Testing a 2-RDM bound against second-order perturbation theory: one C–C σ bond and two C–H σ bonds of thietane with its C1–H5 and C1–H6 bonds stretched to 1.40 Å

Thietane (C₃H₆S, SMILES C1CSC1, with its heavy atoms numbered from the left), with its C1–H5 and C1–H6 bonds stretched from 1.09 to 1.40 Å. Bond lengths in Å: C1–C4 1.53. We keep 6 electrons in 6 localized RHF/6-31G* orbitals, and freeze the other 34. Filled in the mean field: 1 = σ(C1–C4), 2 = σ(C1–H5), 3 = σ(C1–H6). Empty: 4 = σ*(C1–H6), 5 = σ*(C1–H5), 6 = σ*(C1–C4).

H = Σ h_pq E_pq + ½ Σ (pq|rs)(E_pq E_rs − δ_qr E_ps), where E_pq = a_p†a_q + b_p†b_q, and a and b annihilate up and down electrons. Our bounds are for this finite model, defined by these rounded integrals, with h_pq = h_qp, (pq|rs) = (qp|rs) = (rs|pq) and all others zero. Repulsion integrals under 15 were replaced by their mean field. All energies are in millihartree.
h11 = −2932, h22 = −2587, h33 = −2588, h44 = −2078, h55 = −2081, h66 = −1986, h12 = −107, h13 = −103, h14 = −54, h15 = −54, h16 = −321, h23 = −114, h24 = −56, h25 = −386, h26 = −60, h34 = −385, h35 = −57, h36 = −62, h45 = 27, h46 = 19, h56 = 24
(11|11) = 707, (11|22) = 371, (11|33) = 369, (11|44) = 393, (11|55) = 394, (11|66) = 630, (22|22) = 593, (22|33) = 348, (22|44) = 365, (22|55) = 569, (22|66) = 375, (33|33) = 594, (33|44) = 570, (33|55) = 366, (33|66) = 374, (44|44) = 590, (44|55) = 388, (44|66) = 400, (55|55) = 590, (55|66) = 401, (66|66) = 617
(14|14) = 18, (15|15) = 18, (16|16) = 151, (24|24) = 17, (25|25) = 161, (26|26) = 17, (34|34) = 161, (35|35) = 17, (36|36) = 17, (45|45) = 21, (46|46) = 21, (56|56) = 21
(11|25) = 103, (11|26) = 30, (11|34) = 103, (11|36) = 31, (11|45) = −28, (22|12) = 22, (22|15) = 27, (22|16) = 80, (22|23) = 17, (22|34) = 89, (22|35) = 28, (22|46) = −23, (33|13) = 22, (33|14) = 27, (33|16) = 81, (33|23) = 17, (33|24) = 28, (33|25) = 90, (33|56) = −23, (44|13) = 16, (44|14) = 20, (44|16) = 94, (44|24) = 22, (44|25) = 104, (44|56) = −19, (55|12) = 16, (55|15) = 20, (55|16) = 93, (55|34) = 104, (55|35) = 22, (55|46) = −20, (66|25) = 109, (66|26) = 22, (66|34) = 109, (66|36) = 22, (66|45) = −22
(14|46) = 17, (15|56) = 17, (16|25) = 43, (16|34) = 43, (24|45) = 16, (25|34) = 46, (26|56) = 16, (35|45) = 16, (36|46) = 17

To see why a bound on the energy E of the lowest singlet is loose, we weaken the correlation. Let F = Σ ε_p n_p, where ε is the diagonal of the Fock matrix, and replace H by F + λ(H − F). Does the bound get the energy right to second order in λ, and which conditions make it do so? The variational 2-RDM (two-electron reduced density matrix) lower bound, or bootstrap, is a semidefinite program. Its unknowns are the one- and two-body moments (expectation values), and it minimizes ⟨H⟩ under conditions that the true state meets. The moments that it finds, the minimizer, need not be those of any state. They can be taken real, and averaged over spin rotations. We start with the sum rules ⟨N⟩ = 6, ⟨E_pq N⟩ = 6⟨E_pq⟩ and ⟨S²⟩ = 0, and with ⟨O†O⟩ ≥ 0 for every O that removes two electrons (the P condition), adds two (Q) or moves one (G). At each step we try further conditions, shortlist them by their results, and from that list keep the cheapest that gains at least half as much as the best, as λ → 0 when we aim at weak coupling and otherwise at λ = 1.

For orbital 1, say, α1 = a1†a1, β1 = b1†b1, α1′ = 1 − α1, n1 = E11, m1 = 2 − n1, S1 is its spin, and z1 and d1 project on zero and double occupation. A configuration lists the number of electrons in each orbital. The upper bound comes from a trial state, here the lowest singlet eigenvector, at −10036.063. Its main configurations, with their weights rounded down, are 222000 95.0%, 202020 1.8%, 220200 1.8%, 022002 0.63%, 211110 0.17%, 112011 0.12%. Numbers are computed in floating point unless they are called proved. Proved bounds are rounded outwards. Unproved energies and gains can be off by 1 in their last digit, as we round them so that they add up. Working uses the printed numbers, an expectation value given without working uses the unrounded moments, and a 0 may be a small number rounded.

The ε_p = h_pp + Σ_i [2(pp|ii) − (pi|pi)], summed over filled i, are −745, −556, −560, 382, 381 and 587. The mean-field determinant has ⟨H⟩ = −9968.
Second-order perturbation theory lowers the energy by λ² times the sum over excitations of a squared matrix element divided by the rise in F. That is 161²/1874 ≈ 13.83 for 22→55, 161²/1884 ≈ 13.76 for 33→44, 151²/2664 ≈ 8.56 for 11→66, 4·46²/1879 ≈ 4.50 for 23→45, 4·43²/2269 ≈ 3.26 for 12→56, 4·43²/2274 ≈ 3.25 for 13→46, 17²/1876 ≈ 0.15 for 22→44, 17²/1882 ≈ 0.15 for 33→55 and 0.55 for the rest, which add up to 48.01.

At λ = 1, ½ and ¼, the lowest singlet's energy less the determinant's, divided by λ², is −68.063, −55.711 and −51.483. The gaps that P, Q and G leave, divided by λ², are 2.850, 1.510 and 1.121. Their limit as λ → 0 comes from another semidefinite program, for the first- and second-order changes in the moments, and is 0.847. It isn't zero, so P, Q and G get even the second-order energy wrong.

Step 1. We aim at weak coupling, and look at λ = ¼, with the lowest eigenvector there as the trial state. We show a few of the moments, rounded, in units of 10⁻⁵. We mostly pick ones that differ a lot from the trial state's, or that a test below depends on.
moment | meaning | trial state | minimizer
m1m3 | holes in σ(C1–C4) times holes in σ(C1–H6) | 9 | 22
m1n6 | holes in σ(C1–C4) times electrons in σ*(C1–C4) | 112 | 123
m2m3 | holes in σ(C1–H5) times holes in σ(C1–H6) | 15 | 30
n4n5 | electrons in σ*(C1–H6) times electrons in σ*(C1–H5) | 15 | 31
E42² | a pair from σ(C1–H5) to σ*(C1–H6) | −455 | −1016
E53² | a pair from σ(C1–H6) to σ*(C1–H5) | −455 | −1017
E65² | a pair from σ*(C1–H5) to σ*(C1–C4) | 16 | 37
Against the trial state, the minimizer changes the terms of H that move no electrons by +0.076. Among the others, it saves most on moving a pair from σ(C1–H6) to σ*(C1–H5) (−0.024), then a pair from σ(C1–H5) to σ*(C1–H6) (−0.024), then a pair from σ(C1–C4) to σ*(C1–H5) (−0.021).
With K = n4 + n5 + n6 electrons excited, ⟨K(K − 1)⟩/⟨K⟩ would be 1 for double excitations alone. It is 1.00 in the trial state and 1.26 in the minimizer, whose excitations come in larger bunches.

To leading order, a double excitation's probability is the square of its amplitude, the moment that moves two electrons from given filled to given empty spin orbitals. So the sum of those squares, divided by half the number of excited electrons, should be at most 1 to that order. It is 0.999 in the trial state and 1.036 in the minimizer, which gets more amplitude than it pays for in excited electrons.

To find the numbered tests, we scan thousands of simple inequalities at the minimizer, and pick a few that it breaks, favouring short ones with a large estimated gain.

Erdahl's T2 condition is ⟨O†O + OO†⟩ ≥ 0 for any sum O of products of a creator followed by two annihilators. The three-body terms cancel. T2′ extends T2 by letting each of its two squares add its own single annihilators, on any of the same orbitals, to O.
(1) This tests the amplitude for moving a pair from σ*(C1–H5) to σ*(C1–C4) with the T2′ operators u = n6a5, v = m1a5 and w = E56a6, writing (u,v) for ⟨u†v + vu†⟩.
(u,u) = ⟨n6 + 2 d6⟩ = 69 + 2(27) = 123
(v,v) = ⟨m1 + 2 z1⟩ = 69 + 2(27) = 123
(w,w) = ⟨½ n5 + d6 − ½ n5n6⟩ = ½(141) + 27 − ½(20) = 87.5
(u,v) = ⟨m1n6⟩ = 123
(u,w) = ⟨−E65²⟩ = −37
(v,w) = 0
For O = 3u − 3v + w, (O,O) = 9(123) + 9(123) + 87.5 − 18(123) + 6(−37) − 6(0) = −134.5, which is impossible. The trial state gives 48.

T1 is like T2, but for products of three annihilators. Braces limit O to some orbitals. Three sets in braces give the orbitals for each of O's three factors. Doublet or quartet limits O to that spin.
A condition's cost is its number of Lagrange multipliers: one for an equation or inequality, and r(r + 1)/2 for each spin block with r rows, which makes 2034 for P, Q and G.
Several candidates are chosen in advance, with each factor on all the filled or all the empty orbitals. They include two blocks of T2′ that we already expect, together, to get the second order right. To search for good orbitals for another condition, we estimate the gains of many choices at the λ that we look at, solve with up to three of the most promising, and list the best at that λ. Other candidates may just take the orbitals of a numbered test. In all we solve with 17 conditions, and list 11.
condition | cost | gap/λ² at 1 | at ½ | at ¼ | as λ → 0
(1) for every choice of orbitals | 120 | 2.154 | 0.762 | 0.467 | 0.311
quartet T1 | 210 | 2.717 | 1.491 | 1.118 | 0.847
T1 on {1,2,3,6} | 220 | 2.236 | 0.968 | 0.648 | 0.461
T2′ on {2,5}†{2,3}{2,3,5} | 274 | 2.494 | 1.128 | 0.767 | 0.549
T2 on {2,3,4,5}†{2}{3,4,5} | 378 | 2.370 | 1.089 | 0.744 | 0.535
T1 on {1,2,3}{4,5,6}{4,5,6} | 423 | 1.651 | 0.391 | 0.155 | 0.065
T2 on {4,5,6}†{1,2,3}{1,2,3} | 423 | 2.850 | 1.510 | 1.121 | 0.847
T2′ on {1,2,3}†{4,5,6}{4,5,6} | 825 | 1.989 | 0.616 | 0.269 | 0.034
T2′ on {4,5,6}†{1,2,3}{1,2,3} | 825 | 2.353 | 0.766 | 0.332 | 0.037
T2′ on {1,2,3}†{4,5,6}{4,5,6} plus T2′ on {4,5,6}†{1,2,3}{1,2,3} | 1650 | 1.929 | 0.581 | 0.239 | 0.000
T2 on {1,2,3}†{1,2,3}{4,5,6} | 1863 | 1.514 | 0.462 | 0.274 | 0.195
The cheapest that gets the second order right, to these digits, is T2′ on {1,2,3}†{4,5,6}{4,5,6} plus T2′ on {4,5,6}†{1,2,3}{1,2,3}. We keep (1) for every choice of orbitals.

Step 2. We aim at weak coupling, and look at λ = ¼, with the lowest eigenvector there as the trial state. The unit is now 10⁻⁶.
moment | meaning | trial state | minimizer
m2m3 | holes in σ(C1–H5) times holes in σ(C1–H6) | 152 | 212
m3n4 | holes in σ(C1–H6) times electrons in σ*(C1–H6) | 2450 | 2512
n5n6 | electrons in σ*(C1–H5) times electrons in σ*(C1–C4) | 91 | 140
E52² | a pair from σ(C1–H5) to σ*(C1–H5) | −47247 | −47634
E41E64 | electrons from σ(C1–C4) to σ*(C1–H6) and from σ*(C1–H6) to σ*(C1–C4) | 3 | −55

The ratio of squared amplitudes to excited pairs is now 1.006.

(2) This tests the amplitude for moving an electron from σ(C1–C4) to σ*(C1–C4) with the T2 operators u = b6†a1a6, v = b2†a2a6 and w = b4†a4a6.
(u,u) = ⟨α1α6β6′ + α1′α6′β6⟩ = ⟨½ n6 − d6 + ⅔ S1·S6⟩ = ½(664) − 246 + ⅔(−131) ≈ −1.3, which is already impossible
(v,v) = ⟨α2β2′α6 + α2′β2α6′⟩ = ⟨½ m2 − z2 + ⅔ S2·S6⟩ = ½(1394) − 579 + ⅔(−3) = 116
(w,w) = ⟨α4β4′α6 + α4′β4α6′⟩ = ⟨½ n4 − d4 + ⅔ S4·S6⟩ = ½(1384) − 573 + ⅔(4) ≈ 122
(u,v) = ⟨−a2†b6†b2a1⟩ = ⟨⅙ E61m2 − ⅓ E62E21⟩ = ⅙(−6) − ⅓(57) = −20
(u,w) = ⟨−a4†b6†b4a1⟩ = ⟨−⅙ E61n4 − ⅓ E41E64⟩ = −⅙(−11) − ⅓(−55) ≈ 20.2
(v,w) = ⟨−a2†b4†b2a4⟩ = ⟨⅔ S2·S4⟩ = ⅔(−5) ≈ −3.3
For O = 8u + v − w, (O,O) = 64(−1.3) + 116 + 122 + 16(−20) − 16(20.2) − 2(−3.3) ≈ −482, which is impossible. The trial state gives 234. Mixing in 482/716 ≈ 67% of the trial state would repair it, so alone it can close at most that much of the gap.

(3) This tests the amplitude for moving a pair from σ*(C1–H6) to σ*(C1–H5) with the T2′ operators u = n4a5, v = m3a5 and w = E54a4.
(u,u) = ⟨n4 + 2 d4⟩ = 1384 + 2(573) = 2530
(v,v) = ⟨m3 + 2 z3⟩ = 1382 + 2(573) = 2528
(w,w) = ⟨½ n5 + d4 − ½ n4n5⟩ = ½(1397) + 573 − ½(203) = 1170
(u,v) = ⟨m3n4⟩ = 2512
(u,w) = ⟨−E54²⟩ = −247
(v,w) = 0
For O = 4u − 4v + w, (O,O) = 16(2530) + 16(2528) + 1170 − 32(2512) + 8(−247) − 8(0) = −262, which is impossible. The trial state gives 545.

We can ask that a few orbitals have a positive reduced density matrix, with only the electron numbers and spins that the other orbitals can complete. Its higher moments are new unknowns, shared with any other condition on those orbitals.
We solve with 12 conditions, and list 9.
condition | cost | gap/λ² at 1 | at ½ | at ¼ | as λ → 0
(2) alone | 1 | 2.154 | 0.751 | 0.459 | 0.311
(3) with any coefficients | 6 | 2.145 | 0.721 | 0.435 | 0.291
quartet T1 | 210 | 1.978 | 0.721 | 0.459 | 0.311
T1 on {1,2,3}{1,2,3}{4,5,6} | 423 | 1.415 | 0.327 | 0.120 | 0.049
T1 on {1,2,3}{4,5,6}{4,5,6} | 423 | 1.651 | 0.391 | 0.155 | 0.065
T2′ on {3,4}†{2,4}{2,3,4,5} | 583 | 1.997 | 0.692 | 0.421 | 0.288
T2′ on {4,5,6}†{1,2,3}{1,2,3} | 825 | 2.129 | 0.655 | 0.284 | 0.034
density matrix of {1,2,3,6} | 860 | 1.508 | 0.490 | 0.287 | 0.181
T2′ on {1,2,3}†{4,5,6}{4,5,6} plus T2′ on {4,5,6}†{1,2,3}{1,2,3} | 1650 | 1.775 | 0.508 | 0.208 | 0.000
The cheapest that gets the second order right, to these digits, is T2′ on {1,2,3}†{4,5,6}{4,5,6} plus T2′ on {4,5,6}†{1,2,3}{1,2,3}. We keep T1 on {1,2,3}{1,2,3}{4,5,6}.

Step 3. We aim at full strength, and look at λ = 1. The unit is now 10⁻⁴.
moment | meaning | trial state | minimizer
m3n6 | holes in σ(C1–H6) times electrons in σ*(C1–C4) | 23 | 49
n4n6 | electrons in σ*(C1–H6) times electrons in σ*(C1–C4) | 20 | 47
n5n6 | electrons in σ*(C1–H5) times electrons in σ*(C1–C4) | 20 | 46
E42E53 | electrons from σ(C1–H5) to σ*(C1–H6) and from σ(C1–H6) to σ*(C1–H5) | 469 | 613
E51E62 | electrons from σ(C1–C4) to σ*(C1–H5) and from σ(C1–H5) to σ*(C1–C4) | 365 | 439
Against the trial state, the minimizer changes the terms of H that move no electrons by +3.07. Among the others, it saves most on moving two electrons from σ(C1–H5) and σ(C1–H6) to σ*(C1–H6) and σ*(C1–H5) (−0.95), then two electrons from σ(C1–C4) and σ(C1–H5) to σ*(C1–H5) and σ*(C1–C4) (−0.60), then two electrons from σ(C1–C4) and σ(C1–H6) to σ*(C1–H6) and σ*(C1–C4) (−0.59).

We solve with 9 conditions, and list 6.
condition | cost | gap/λ² at 1 | at ½ | at ¼ | as λ → 0
T2 on {2,3,4} | 423 | 1.327 | 0.304 | 0.115 | 0.048
T2′ on {4,5,6}†{1,2,3}{1,2,3} | 825 | 1.392 | 0.322 | 0.110 | 0.008
density matrix of {2,3,4,5} | 860 | 1.066 | 0.251 | 0.095 | 0.032
quartet T2 on {1,2,3,4,5}†{2,4,5,6}{3,4,5,6} | 1275 | 1.035 | 0.215 | 0.087 | 0.045
T2 on {4,5,6}†{1,2,3}{4,5,6} | 1863 | 1.208 | 0.295 | 0.119 | 0.045
T2 on {1,2,3}†{1,2,3}{4,5,6} | 1863 | 1.289 | 0.292 | 0.111 | 0.045
The tightest as λ → 0 is T2′ on {4,5,6}†{1,2,3}{1,2,3}, but at λ = 1 it is quartet T2 on {1,2,3,4,5}†{2,4,5,6}{3,4,5,6}. We keep the density matrix of {2,3,4,5}.

Step 4. We aim at full strength, and look at λ = 1.
moment | meaning | trial state | minimizer
m3n6 | holes in σ(C1–H6) times electrons in σ*(C1–C4) | 23 | 52
n4n6 | electrons in σ*(C1–H6) times electrons in σ*(C1–C4) | 20 | 49
n5n6 | electrons in σ*(C1–H5) times electrons in σ*(C1–C4) | 20 | 49
E52E43 | electrons from σ(C1–H5) to σ*(C1–H5) and from σ(C1–H6) to σ*(C1–H6) | −860 | −921
E61E52 | electrons from σ(C1–C4) to σ*(C1–C4) and from σ(C1–H5) to σ*(C1–H5) | −714 | −778
Against the trial state, the minimizer changes the terms of H that move no electrons by +2.33. Among the others, it saves most on moving two electrons from σ(C1–H5) and σ(C1–H6) to σ*(C1–H6) and σ*(C1–H5) (−0.56), then two electrons from σ(C1–C4) and σ(C1–H5) to σ*(C1–H5) and σ*(C1–C4) (−0.55), then two electrons from σ(C1–C4) and σ(C1–H6) to σ*(C1–H6) and σ*(C1–C4) (−0.55).

We solve with 8 conditions, and list 5.
condition | cost | gap/λ² at 1 | at ½ | at ¼ | as λ → 0
T1 on {1,2,3}{4,5,6}{4,5,6} | 423 | 0.960 | 0.203 | 0.076 | 0.028
T2′ on {1,2,3}†{4,5,6}{4,5,6} | 825 | 0.956 | 0.211 | 0.067 | 0.004
quartet T2 on {1,2,3,4,6} | 1275 | 0.815 | 0.166 | 0.067 | 0.032
T2 on {1,2,3,4,5,6}†{1,2}{1,5,6} | 2676 | 0.890 | 0.189 | 0.075 | 0.032
all of T1 | 2695 | 0.552 | 0.135 | 0.053 | 0.022
The tightest as λ → 0 is T2′ on {1,2,3}†{4,5,6}{4,5,6}, but at λ = 1 it is all of T1. We keep all of T1.

At λ = 1 the gap is now 0.552, and the error in the second-order energy has gone from 0.847 to 0.022. Leaving out each addition in turn would lose 0.000, 0.000, 0.016 and 0.514 at λ = 1. For comparison, P, Q and G would leave 0.568 with all of T1 at a cost of 2695, or 0.069 with all of T2′ at a cost of 30201.

For the conditions that we kept, the Lagrange multipliers write H as a constant plus terms with nonnegative expectation values (a sum-of-squares certificate, too long to print). Rounding them and the trial state, checking in exact arithmetic and rounding the result outwards proves −10036.615 ≤ E ≤ −10036.063.
Evaluating the certificate in the trial state shows where the remaining gap is, rounded so as to add up: 0.003 in P, 0.016 in Q, 0.423 in G, 0.034 in the density matrix of {2,3,4,5} and 0.076 in all of T1. The other conditions have under 0.001 each.